Ground-state bootstrap of two coupled Kerr oscillators with two-photon driving

Bosonic modes a and b have, with no cut-off on the number of quanta,
  H = a†²a² − 2a†a + 2b†²b² − 4b†b − (b†² + b²) + (a†b† + ab).
Bound its lowest eigenvalue E₀ on both sides.

Bounds, including derived ones, are rounded outwards (lower ones down, upper ones up). Widths and growth factors come from the printed numbers.

Means are taken in a ground state, averaged over (a, b) → (−a, −b) and complex conjugation, so they are real. The equations of motion are
  [a, H] = 2a†a² − 2a + b†
  [b, H] = 4b†b² + a† − 2b† − 4b
Stationarity, ⟨[O, H]⟩ = 0, gives
  O = a²: 4⟨a†a³⟩ − 2⟨a²⟩ + 2⟨b†a⟩ = 0
  O = a†b: −2⟨a†b†a²⟩ + 4⟨b†²ab⟩ + ⟨a²⟩ − 2⟨ab⟩ − 2⟨b†a⟩ − ⟨b²⟩ = 0
  O = ab: 2⟨a†a²b⟩ + 4⟨b†ab²⟩ + ⟨a†a⟩ − 6⟨ab⟩ − 2⟨b†a⟩ + ⟨b†b⟩ + 1 = 0
  O = b²: 8⟨b†b³⟩ + 2⟨b†a⟩ − 4⟨b²⟩ − 4⟨b†b⟩ − 2 = 0
No operator lowers the ground energy, so ⟨O†[H, O]⟩ ≥ 0:
  O = a: −2⟨a†²a²⟩ + 2⟨a†a⟩ − ⟨ab⟩ ≥ 0
  O = a†: 2⟨a†²a²⟩ + 2⟨a†a⟩ + ⟨ab⟩ − 2 ≥ 0
  O = b: −4⟨b†²b²⟩ − ⟨ab⟩ + 2⟨b²⟩ + 4⟨b†b⟩ ≥ 0
  O = b†: 4⟨b†²b²⟩ + ⟨ab⟩ − 2⟨b²⟩ + 4⟨b†b⟩ − 4 ≥ 0
  O = a†a: −⟨ab⟩ ≥ 0
  O = a†b: 2⟨a†²b†a²b⟩ − 4⟨a†b†²ab²⟩ − ⟨a†a²b⟩ + 2⟨a†ab²⟩ + 6⟨a†b†ab⟩ + ⟨b†ab²⟩ − 4⟨b†²b²⟩ − 2⟨ab⟩ + 2⟨b²⟩ + 2⟨b†b⟩ ≥ 0

For a short certificate, H equals −11.8 + v†Gv, where the positive pivots of G's Gaussian elimination show that it is a sum of squares:
  v = (b², ab, b†b, b†a, a†b, a†a, 1), G = [0.85, −0.066, 0, 0, 0.344, 0.061, −1; −0.066, 0.128, −0.344, −0.061, 0, 0, 1; 0, −0.344, 1.15, 0.197, −0.131, −0.20455, −2.6735; 0, −0.061, 0.197, 0.0841, 0, −0.146, −0.138; 0.344, 0, −0.131, 0, 0.197, 0.146, −0.205; 0.061, 0, −0.20455, −0.146, 0.146, 1, −1.54205; −1, 1, −2.6735, −0.138, −0.205, −1.54205, 11.8], pivots ≈ 0.85, 0.12, 0.19, 0.050, 0.026, 0.048, 0.14
So E₀ ≥ −11.8.

By themselves, squares O†O with O above degree 2 add nothing, since their leading terms can't cancel. They count in the rows that impose both ⟨O†O⟩ ≥ 0 and ⟨O†[H, O]⟩ ≥ 0. The table has the least and greatest ⟨H⟩ that the constraints allow, for all O up to a degree, from exactly checked semidefinite duals. The width between them is relative to 1.91, the best upper bound's gain over the best coherent state, whose energy is about −8.367.

constraints | free moments | lower | upper | width | seconds
squares only | 25 | −10.56 | none | — | 0.02
both, degree 2 | 35 | −10.53 | −3.48 | 3.7 | 0.06
both, degree 3 | 76 | −10.39 | −9.28 | 0.58 | 0.4
both, degree 4 | 138 | −10.2796 | −10.13 | 0.078 | 5
both, degree 5 | 225 | −10.27256772 | −10.2725584 | 4.9×10⁻⁶ | 54

A trial state with 30 oscillator states a mode gives E₀ ≤ −10.27256771. With constraints left out at degree 4, each bound's distance from the opposite end of the best interval, [−10.27256772, −10.27256771], grows by the factor in brackets:

restriction | lower | upper
O above degree 2 only annihilates | −10.45 (×25) | −5.86 (×31)
O above degree 2 has at most one creation operator | −10.336 (×9.0) | −8.87 (×9.8)
no O above degree 2 mixes modes | −10.335 (×8.9) | −8.33 (×14)
⟨O†[H, O]⟩ ≥ 0 only to degree 3, stationarity kept | −10.2797 (×1.0) | −10.11 (×1.1)
⟨O†O⟩ only to degree 3 | −10.328 (×7.9) | −10.00 (×1.9)

With ⟨H⟩ at most the trial state's energy, the constraints bound other means, beside uncertified values.

mean of | certified at degree 4 | an optimum with squares only
a†a | [1.843, 1.909] | 1.88
b†b | [1.932, 1.977] | 2.00
a†²a² | [2.10, 2.28] | 2.07
a†² + a² | [1.755, 1.789] | 1.67
a†b + b†a | [−2.789, −2.743] | −2.72
a†b† + ab | [−3.631, −3.607] | −3.50
a†b†ab | [3.903, 3.945] | 3.94

The best coherent state, rounded to a = −1.2 and b = 1.3, gives E₀ ≤ −8.354. On the Fock states |1, 1⟩, |1, 3⟩, |2, 2⟩, |2, 4⟩, |3, 3⟩,
  H = [−6, −√6, 2, 0, 0; −√6, −2, 0, 2√2, 0; 2, 0, −6, −2√3, 3; 0, 2√2, −2√3, 6, 0; 0, 0, 3, 0, 0],
and the vector (−0.81, −0.37, 1, 0.29, −0.31) gives E₀ ≤ −9.57. The ratio ⟨a†²a²⟩/⟨a†a⟩² is in [0.576, 0.672], so the number distribution is narrower than Poisson's. The covariance of a†a and b†b is positive, in [0.12, 0.39].